Casimir bounds for spins 1 and 5/2 on a triangle between two hexagons

Sites 1, 3, 5, 7, 9, 11, 13, 14, 15 have spin s = 1; sites 2, 4, 6, 8, 10, 12 have spin s = 5/2. H = Σ J Sᵢ·Sⱼ over 24 bonds:
J = 4 on 1–2, 1–3, 1–5, 3–4, 3–5, 5–6, 7–8, 7–9, 7–11, 9–10, 9–11, 11–12
J = 3 on 1–6, 2–3, 4–5, 7–12, 8–9, 10–11
J = 1 on 2–13, 4–14, 6–15, 8–13, 10–14, 12–15
Bound E₀, the lowest of its 9.2×10⁸ energies, by splitting H into solvable pieces.

Bounds, including those in the coupled state's steps, are rounded outwards (lower ones down, upper ones up). Gaps, the slack and its shares come from the printed numbers.

If H is a sum of pieces, E₀ is at least the sum of their lowest eigenvalues. S(A) sums the spins on the sites A, so S(A)² = Σ s(s+1) + 2Σ Sᵢ·Sⱼ. Two such spins of sizes a and b, coupled to c (written a ⊗ b → c), have S(A)·S(B) = [c(c+1) − a(a+1) − b(b+1)]/2. Images are under the 6 symmetries generated by (1 3 5)(2 4 6)(7 9 11)(8 10 12)(13 14 15) and (1 7)(2 8)(3 9)(4 10)(5 11)(6 12).

Minimizing each bond, E₀ ≥ −6×4×1×(5/2 + 1) − 6×4×1×(1 + 1) − 6×3×1×(5/2 + 1) − 6×1×(5/2 + 1) = −216. That would need S₁·S(2,3,5,6) = −2×3.5 − 2×2 = −11, below its minimum −8.

A star is a site with some of its neighbours. A linear program shares the couplings among stars:
  3 S₁·S(2,5,6) ≥ −3×1×(6 + 1) = −21 [6 images]
  S₁·S(2,5) ≥ −1×(7/2 + 1) = −4.5; likewise S₃·S(1,4), S₅·S(3,6), S₇·S(8,11), S₉·S(7,10) and S₁₁·S(9,12)
  S₁₃·S(2,8) ≥ −1×(5 + 1) = −6; likewise S₁₄·S(4,10) and S₁₅·S(6,12)
Pairs in several pieces get their full J: 3 + 1 = 4 on 1–2, 1–3 (and pairs equivalent by symmetry). So E₀ ≥ −6×21 − 6×4.5 − 3×6 = −171. No weights do better: ⟨Sᵢ·Sⱼ⟩ = −3.5 on 1–2, 3–4, 5–6, 7–8, 9–10, 11–12; −1 on 1–3, 1–5, 3–5, 7–9, 7–11, 9–11; −2.5 on 1–6, 2–3, 4–5, 7–12, 8–9, 10–11; −3 on 2–13, 4–14, 6–15, 8–13, 10–14, 12–15 obeys all such inequalities at this energy. But it makes S(1,2,3)² = 12.75 + 2×(−3.5 − 1 − 2.5) = −1.25, below its minimum 0.75.

Adding triangles:
  S₁·S(2,3) ≥ −1×(7/2 + 1) = −4.5; likewise S₃·S(4,5), S₅·S(1,6), S₇·S(8,9), S₉·S(10,11) and S₁₁·S(7,12)
  1.5 S(1,2,3)² ≥ 1.5×(1/2)×(3/2) = 1.125; likewise S(1,5,6)², S(3,4,5)², S(7,8,9)², S(7,11,12)² and S(9,10,11)²
  S₁₃·S(2,8) ≥ −1×(5 + 1) = −6; likewise S₁₄·S(4,10) and S₁₅·S(6,12)
Pairs in several pieces get their full J: 3 + 1 = 4 on 1–2, 1–3 (and pairs equivalent by symmetry). Subtract the squares' s(s+1) terms, 18×2 + 9×8.75 = 114.75. So E₀ ≥ −6×4.5 + 6×1.125 − 3×6 − 114.75 = −153. Bicliques such as S(1,3)·S(2,5) gain nothing.

S(A)², S(B)² and S(A)·S(B) commute, so mixed pieces are solvable too, bonded or not:
  (79/50) S₁·S(2,3,5,6) + (39/200) S(2,3,5,6)² is least at 1 ⊗ 4 → 3: (79/50)×(−5) + (39/200)×20 = −4 [6 images]
  −(19/100) S(1,2)·S(4,5,6) + (19/100) S(1,2)² + (7/200) S(4,5,6)² is least at 3/2 ⊗ 4 → 11/2: −(19/100)×6 + (19/100)×(15/4) + (7/200)×20 = 109/400 [6 images]
  (24/25) S₁·S(2,5,6) + (3/25) S(2,5,6)² is least at 1 ⊗ 4 → 3: (24/25)×(−5) + (3/25)×20 = −12/5 [6 images]
  −(8/25) S(1,2)·S(4,5) + (19/100) S(1,2)² + (19/200) S(4,5)² is least at 3/2 ⊗ 5/2 → 4: −(8/25)×(15/4) + (19/100)×(15/4) + (19/200)×(35/4) = 11/32 [6 images]
  S₁₃·S(2,8) ≥ −1×(5 + 1) = −6; likewise S₁₄·S(4,10) and S₁₅·S(6,12)
Pairs in several pieces get their full J: 79/50 + 24/25 + 39/100 + 2×19/50 + 6/25 + 7/100 = 4 on 1–2; 2×79/50 + 24/25 + 39/100 − 19/100 − 8/25 = 4 on 1–3; 2×39/100 + 6/25 − 2×19/100 − 2×8/25 = 0 on 1–4; 79/50 + 24/25 + 39/100 + 19/100 + 7/100 − 19/100 = 3 on 1–6; 39/100 + 6/25 + 7/100 − 2×19/100 − 8/25 = 0 on 2–4 (and pairs equivalent by symmetry). Subtract the squares' s(s+1) terms, (153/25)×2 + (141/20)×(35/4) = 29571/400. So E₀ ≥ −6×4 + 6×109/400 − 6×12/5 + 6×11/32 − 3×6 − 29571/400 = −12663/100.

Any state's mean energy bounds E₀ from above. A collinear state with 2, 4, 6, 8, 10, 12 down frustrates 1–3, 1–5, 3–5, 7–9, 7–11, 9–11 and gives −6×10 − 6×7.5 − 6×2.5 + 6×4 = −96. In a coupled state Sᵢ acts as gᵢS(A) (projection theorem), with g = 1 at first. Joining A to B adds the energy K times the product S(A)·S(B), where K = Σ J gᵢgⱼ over the bonds between them:
  Align S(13,14) to 2: g = 1/2.
  S₁ with S₂, 1 ⊗ 5/2 → 3/2: product (3.75 − 2 − 8.75)/2 = −3.5, K = 4, energy −14; g scales by (2 − 3.5)/3.75 = −2/5 and 7/5.
  S₅ with S₆, 1 ⊗ 5/2 → 3/2: product (3.75 − 2 − 8.75)/2 = −3.5, K = 4, energy −14; g scales by (2 − 3.5)/3.75 = −2/5 and 7/5.
  S(1,2) with S₄, 3/2 ⊗ 5/2 → 4: product (20 − 3.75 − 8.75)/2 = 3.75, K = 0, energy 0; g scales by (3.75 + 3.75)/20 = 3/8 and 5/8.
  S₉ with S₁₀, 1 ⊗ 5/2 → 3/2: product (3.75 − 2 − 8.75)/2 = −3.5, K = 4, energy −14; g scales by (2 − 3.5)/3.75 = −2/5 and 7/5.
  S(9,10) with S₁₂, 3/2 ⊗ 5/2 → 4: product (20 − 3.75 − 8.75)/2 = 3.75, K = 0, energy 0; g scales by (3.75 + 3.75)/20 = 3/8 and 5/8.
  S(9,10,12) with S₁₁, 4 ⊗ 1 → 3: product (12 − 20 − 2)/2 = −5, K = 4×(−3/20) + 3×(21/40) + 4×(5/8) = 3.475, energy −17.375; g scales by (20 − 5)/12 = 5/4 and −1/4.
  S(5,6) with S(9,10,11,12), 3/2 ⊗ 3 → 9/2: product (24.75 − 3.75 − 12)/2 = 4.5, K = 0, energy 0; g scales by (3.75 + 4.5)/24.75 = 1/3 and 2/3.
  S(1,2,4) with S₃, 4 ⊗ 1 → 3: product (12 − 20 − 2)/2 = −5, K = 4×(−3/20) + 3×(21/40) + 4×(5/8) = 3.475, energy −17.375; g scales by (20 − 5)/12 = 5/4 and −1/4.
  S₇ with S₈, 1 ⊗ 5/2 → 3/2: product (3.75 − 2 − 8.75)/2 = −3.5, K = 4, energy −14; g scales by (2 − 3.5)/3.75 = −2/5 and 7/5.
  S(5,6,9,10,11,12) with S(7,8), 9/2 ⊗ 3/2 → 6: product (42 − 24.75 − 3.75)/2 = 6.75, K = 4×(−2/5)×(−1/8) + 3×(−1/8)×(7/5) + 4×(−2/5)×(−1/6) + 3×(−2/5)×(25/48) = −41/60, energy −4.6125; g scales by (24.75 + 6.75)/42 = 3/4 and 1/4.
  S(5…12) with S₁₅, 6 ⊗ 1 → 5: product (30 − 42 − 2)/2 = −7, K = 1×(7/20) + 1×(25/64) = 237/320, energy −1659/320; g scales by (42 − 7)/30 = 7/6 and −1/6.
  S(1,2,3,4) with S(5…12,15), 3 ⊗ 5 → 8: product (72 − 12 − 30)/2 = 15, K = 4×(−3/16)×(−7/60) + 3×(−3/16)×(49/120) + 4×(−1/4)×(−7/60) + 3×(−7/60)×(25/32) = −287/960, energy −287/64; g scales by (12 + 15)/72 = 3/8 and 5/8.
  S(1…12,15) with S(13,14), 8 ⊗ 2 → 6: product (42 − 72 − 6)/2 = −18, K = 1×(63/256)×(1/2) + 1×(75/256)×(1/2) + 1×(49/192)×(1/2) + 1×(245/1024)×(1/2) = 3175/6144, energy < −9.30.
So E₀ ≤ −4×14 − 2×17.375 − 4.6125 − 1659/320 − 287/64 − 9.30 < −114.33, with S = 6.

method | certified E₀ | relative gap to −122.11
24 bonds | ≥ −216.00 | 77%
+ 93 stars | ≥ −171.00 | 40%
+ 8 triangles | ≥ −153.00 | 25%
+ 6 bicliques | ≥ −153.00 | 25%
27 pieces as above | ≥ −126.63 | 3.7%
best mixed pieces found on pairs, ≤ 6 connected sites, stars or bicliques (0.2 s) | ≥ −126.57 | 3.7%
SDP, ⟨O†O⟩ ≥ 0 for O linear in the spins (19 moments, <0.1 s) | ≥ −153.85 | 26%
SDP, O quadratic (962 moments, 4 s) | ≥ −123.11 | 0.82%
collinear | ≤ −96.00 | 21%
coupled | ≤ −114.33 | 6.4%
matrix-product state (80 multiplets kept, S = 6, 4 s) | ≤ −122.11 | 0

Uncertified ⟨Sᵢ·Sⱼ⟩, averaged over images, in the matrix-product state (coupled state in brackets): −3.14 (−3.38) on 1–2, 0.64 (0.51) on 1–3, −2.53 (−1.73) on 1–6, −2.78 (−2.41) on 2–13. The last split's slack, −122.11 + 126.63 = 4.52, divides among its pieces by how far their means in that state (from unrounded correlations) exceed their minima:
piece | mean | minimum | share with images
S₁₃·S(2,8) | −5.564 | −6 | 29%
−0.19 S(1,2)·S(4,5,6) + 0.19 S(1,2)² + 0.035 S(4,5,6)² | 0.458 | 0.2725 | 25%
1.58 S₁·S(2,3,5,6) + 0.195 S(2,3,5,6)² | −3.834 | −4 | 22%
−0.32 S(1,2)·S(4,5) + 0.19 S(1,2)² + 0.095 S(4,5)² | 0.48 | 11/32 | 18%
0.96 S₁·S(2,5,6) + 0.12 S(2,5,6)² | −2.355 | −2.4 | 6%